Diamagnetism and the Landau bound combined

A particle in the plane has H = Π² + V, where Π = p − A and ħ = 2m = 1. The field curl A is B = 3r/2 + 6, and V = 2r. Enclose its lowest energy E₀ over all angular momenta.

Bounds are rounded outwards (lower ones down, upper ones up). Gaps and percentages come from the rounded numbers as printed.

As [Π₁, Π₂] = iB, Π² − B is a square. By the diamagnetic inequality also Π² ≥ div W − W² for any radial field W, with div W = W′ + W/r. Mixing them in shares θ and 1 − θ gives H ≥ U = V + θB + (1 − θ)(div W − W²).

θ = 1 has U = 7r/2 + 6, and so E₀ ≥ 6.

θ = 0 with W = 1 has
  U = 2r + (1/r − 1) = 2r − 1 + 1/r
  r(U − 9/5) = 2r² − 14r/5 + 1 = 2(r − 7/10)² + 1/50 ≥ 0
so E₀ ≥ 9/5 = 1.8.

θ = 9/10 with W = 2 has
  U = 2r + (9/10)(3r/2 + 6) + (1/10)(2/r − 4) = 67r/20 + 5 + 1/(5r)
  r(U − 33/5) = 67r²/20 − 8r/5 + 1/5 = (16/5)(r − 1/4)² + 3r²/20 ≥ 0
so E₀ ≥ 33/5 = 6.6.

Upper bound. Take A azimuthal, of size r²/2 + 3r. Radial states see the potential r⁴/4 + 3r³ + 9r² + 2r. The state ψ = e^(−a²r²/2) has ⟨rⁿ⁺²⟩/⟨rⁿ⟩ = (n + 2)/(2a²) and ⟨r⟩ = √π/(2a), and kinetic energy a². So ⟨H⟩ = a² + 1/(2a⁴) + 9√π/(4a³) + 9/a² + √π/a, which has a minimum near a = 1.94, and a = 2 gives E₀ ≤ 4 + 1/32 + 9√π/32 + 9/4 + √π/2 = 201/32 + 25√π/32 < 7.666.

So 6.600 ≤ E₀ ≤ 7.666, a gap of 16% of ⟨Π²⟩ (6.73). Numerically (uncertified) E₀ ≈ 7.6495. On the same scale the lower bounds 6.000, 1.800 and 6.600 miss it by 25%, 87% and 16%, and the upper by 0.25%.